How strongly is ¹²⁷I⁻–²⁰Ne bound?

Let ρ = r/(4.3 Å) > 0 be the scaled separation in ¹²⁷I⁻–²⁰Ne, and u = 1/ρ. At rotational quantum number J, in cm⁻¹,

H = −B d²/dρ² + BJ(J + 1)u² + V, B = 0.05279, V = −97.9u⁴ + 221u⁶ − 842.5u⁸ + 1029.6u¹⁰ − 460.9u¹² + 78u¹⁴.

B belongs to the reduced mass 17.27 daltons. V was fitted to counterpoise-corrected CCSD(T) energies in a diffuse triple-zeta basis from 3.7 to 7.9 Å (rms error 0.1% of the depth), so its coefficients are not the true long-range constants. The rounded numbers define H, whose continuum starts at 0.

Bound the lowest energy E at J = 0, and find the highest J at which H has a negative eigenvalue. All claims are about this model, not about experiment.

Bounds, including the tabulated min U and any figure marked "at least" or "at most", are rounded outwards (lower ones down, upper ones up). The percentages below come from the printed numbers.

V is lowest at u = 0.9872 (r = 4.356 Å), so E ≥ −73.024. The harmonic quantum there is 19.38. For any W(u), H = B(−d/dρ + W)(d/dρ + W) + U at J = 0, with U = V − 0.05279(W² + u² dW/du), so E ≥ min U. The wall 78u¹⁴ keeps U bounded below only if W has degree at most 7, with a top coefficient of at most 38.5 in size. With a constant and one power, the bounds and their slack (the distance to the best upper bound below, −63.70921) are:

W | min U | slack/zero-point energy (9.31)
36 − 37u | −71.2 | 80%
36 − 38u² | −69.3 | 60%
35.7 − 39u³ | −67.4 | 40%
35.2 − 39u⁴ | −65.6 | 20%
30.6 − 34.8u⁵ | −64.9 | 13%
20 − 22.4u⁶ | −66.9 | 34%
12 − 13.8u⁷ | −68.7 | 54%

The best of these has U ≈ −49.430 − 97.900u⁴ + 112.430u⁵ + 230.185u⁶ − 842.500u⁸ + 965.669u¹⁰ − 460.900u¹² + 78.000u¹⁴, with minima −64.88 at u = 0.97 and −59.19 at u = 1.44. Each row below adds the power for which the search found the highest bound (the time is for its last solution alone):

added | W | min U | slack | time
u⁷ | 34.737 − 44.2u⁵ + 4.43u⁷ | −64.09 | 4.1% | 200 ms
u² | 29.96755 + 15.92342u² − 64.13401u⁵ + 12.99216u⁷ | −63.70978 | 0.0061% | 400 ms

From above, ρ^184 exp(−178ρ) has ⟨uⁿ⟩ = 356ⁿ(368 − n)!/368!. Its kinetic energy is 4.5575 and ⟨V⟩ = −87.1555 + 188.7107 − 697.6832 + 836.1033 − 371.1478 + 62.9878, so E ≤ −63.627. With the same exponential, Ritz's method gives −63.7077 with ρ^183 to ρ^186 and −63.70921 with ρ^181 to ρ^190. The dissociation energy of ¹²⁷I⁻–²⁰Ne thus lies in [63.70921, 63.70978] cm⁻¹, at least 87.2% of the well's depth. The harmonic level, min V plus half the quantum or −63.334, is too high by at least 0.37.

Rotation unbinds the pair once 0.05279J(J + 1) + U/u² ≥ 0 everywhere. With W = 0, V/u² ≥ −78.733, which rules out J ≥ 39. With W = 35.9u − 47u⁴,

U/u² ≈ −69.9314 − 97.9000u² + 188.0697u³ + 221.0000u⁴ − 959.1131u⁶ + 1029.6000u⁸ − 460.9000u¹⁰ + 78.0000u¹² ≥ −72.8597,

and 0.05279·37·38 = 74.22274 rules out J ≥ 37. At J = 36, 60 powers of ρ give an energy of at most −1.05. So the last bound rotational level of ¹²⁷I⁻–²⁰Ne has J = 36.

Gaps and ratios use the printed bounds unless stated. Intermediate decimals and uncertified values are each rounded from full precision, but the harmonic level uses the printed min V and quantum. The final lower bound is that of the W with 4 adjustable terms.